Temple's bound for H₅⁴⁺ as a piece of the face-centred cubic lattice

Nuclei 1–5, each of charge 1, are fixed at (0,1,0), (1,0,0), (1,2,0), (2,0,1) and (2,2,1), in units of 4/√2. An electron in ℝ³, at distances r₁, …, r₅ from them, has H = −½Δ − 1/r₁ − … − 1/r₅ in atomic units. We enclose its ground energy E from a trial function's mean ⟨H⟩ and variance σ².

Bounds are rounded outwards (lower ones down, upper ones up), and gaps come from the printed numbers. Each basis's ⟨H⟩ and Eckart's numerator are rounded up, and ρ and Eckart's denominator down.

The point group Cs makes the sites within {2,3} and {4,5} equivalent. The distances, which the sums use unrounded, are
site | to 1 | to 2 | to 3 | to 4 | to 5 | others' charge/distance, summed | ⟨H⟩ in its 1s orbital
1 | 0 | 4 | 4 | 6.93 | 6.93 | 0.789 | −1.29
2 | 4 | 0 | 5.66 | 4 | 6.93 | 0.821 | −1.32
4 | 6.93 | 4 | 6.93 | 0 | 5.66 | 0.715 | −1.22

The ground state has no node, so the group leaves it unchanged, and all trial functions below are invariant too. If ρ is at most the next level of that symmetry, then ⟨(H−E)(H−ρ)⟩ ≥ 0, so E ≥ ⟨H⟩ − σ²/(ρ − ⟨H⟩) once ⟨H⟩ < ρ. Birman–Schwinger with N Sturmian shells on each of the 5 sites and a bounded tail certifies these floors under the first three such levels:
N | lowest | second | third | time
2 | −2.73 | −2.73 | −2.72 | 10 ms
4 | −1.68 | −1.65 | −1.63 | 20 ms
6 | −1.47 | −1.38 | −1.33 | 80 ms
8 | −1.43 | −1.31 | −1.25 | 0.2 s
11 | −1.408 | −1.282 | −1.213 | 1.9 s
So take ρ = −1.29.

As a first trial function u, add up
9e^(−0.3r₁²) + 9e^(−2r₁²);
e^(−0.06rᵢ²) + 10e^(−0.3rᵢ²) + 10e^(−2rᵢ²) for i = 2,3;
2e^(−0.3rᵢ²) + 3e^(−2rᵢ²) for i = 4,5.
With T = −½Δ and V = T − H, normalized u has ⟨T⟩ = 0.4004, ⟨V⟩ = 1.7626, ‖Tu‖² = 0.703, 2⟨Tu,Vu⟩ = 2.480 and ⟨V²⟩ = 3.884. So ⟨H⟩ is in [−1.3622, −1.3621] and σ² = ‖Hu‖² − ⟨H⟩² ≈ 0.703 − 2.480 + 3.884 − 1.856, from unrounded integrals, is at most 0.252, which gives E ≥ −1.3622 − 0.252/0.0721 ≥ −4.86.

Now give each site Gaussians with exponents 0.015×2.5ʲ, j = 0–31 for s, 1–10 for p, 1–6 for d and 2–4 for f, and keep their combinations of that symmetry; the interval integrals take 4.9 s. Temple uses the Ritz vector, and Lehmann's bound is Temple's maximized over the basis, which grows in j or in angular momentum, whichever gives the smaller σ². The split is the percentage of σ² within 0.15 of a site, from 0.15 to 1.5, and beyond 1.5 (uncertified).
basis | size | ⟨H⟩ | σ² ≤ | split | Temple | Lehmann | its gap/(−E)
s, j≤3 | 12 | −1.311 | 0.208 | 35/51/14 | −11.22 | −10.58 | 663%
sp, j≤3 | 36 | −1.344 | 0.170 | 38/53/9 | −4.50 | −4.18 | 203%
sp, j≤6 | 69 | −1.394 | 0.167 | 86/13/1 | −3.00 | −2.59 | 86%
sp, j≤10 | 113 | −1.396 | 0.0373 | 94/1/5 | −1.75 | −1.71 | 22%
sp, j≤15 | 128 | −1.3968 | 0.00569 | 65/5/30 | −1.451 | −1.448 | 3.7%
sp, j≤20 | 143 | −1.3968 | 0.00241 | 18/12/70 | −1.420 | −1.417 | 1.4%
spd, j≤20 | 221 | −1.39845 | 0.000619 | 62/5/33 | −1.4042 | −1.4038 | 0.38%
spd, j≤25 | 236 | −1.39845 | 0.000281 | 14/12/74 | −1.4011 | −1.4008 | 0.17%
spdf, j≤25 | 290 | −1.398575 | 6.94×10⁻⁵ | 55/10/35 | −1.39922 | −1.39916 | 0.042%
spdf, j≤31 | 308 | −1.398575 | 3.42×10⁻⁵ | 9/19/72 | −1.39889 | −1.39884 | 0.019%
In the last row Temple's bound is 3.42×10⁻⁵/0.109 ≈ 0.00031 under ⟨H⟩, and beats the Sturmian floor −1.408.

Raising the top exponent from 143 to 13970 divides σ² by 6.6 and lifts Temple's bound by 0.30, while the unrounded ⟨H⟩ moves by 1×10⁻⁵. A missing cusp costs variance in proportion to (charge × ψ)² at the site. The best ψ has |ψ| = 0.26 at {1}, |ψ| = 0.28 at {2,3} and |ψ| = 0.080 at {4,5}, which, counting every site, predicts shares of 29%, 66% and 5% (rounded to total 100%); within 0.15 of the sites, the row sp, j≤10 has 28%, 67% and 5% (rounded to total 100%).

Leaving out some of the 308 functions moves the two unrounded bounds as follows:
left out | ⟨H⟩ rises by | Lehmann falls by
j>10 | 9.3×10⁻⁶ | 0.28
exponents up to 0.0375 | 1.0×10⁻⁶ | 1.1×10⁻⁵
p | 0.0035 | 0.046
d | 0.0011 | 0.011
f | 0.00012 | 0.0015
those on {1} | 0.016 | 0.014
those on {2,3} | 0.048 | 0.19
those on {4,5} | 0.0033 | 0.0036

The second level's floor from N = 4, −1.65, is under E itself and can't serve as ρ. With ρ = −1.38 from N = 6, Temple's last gap would be 0.0018 in place of 0.00031. Ignoring symmetry, ρ couldn't exceed the first excited level, about −1.3281 (uncertified), which would widen the gap at least 1.5-fold. Lehmann's method with two levels under ρ = −1.22 gives E ≥ −1.39874. Its floor for the second level of this symmetry, with the second Ritz value, puts that level in [−1.26740, −1.26684], which is [0.13117, 0.13190] above E. By Eckart's inequality, at most (⟨H⟩ − E)/(ρ − E) ≤ 0.00017/0.108 ≤ 0.0016 of the last Ritz vector's squared norm lies outside the true state. Altogether −1.39874 ≤ E ≤ −1.398575.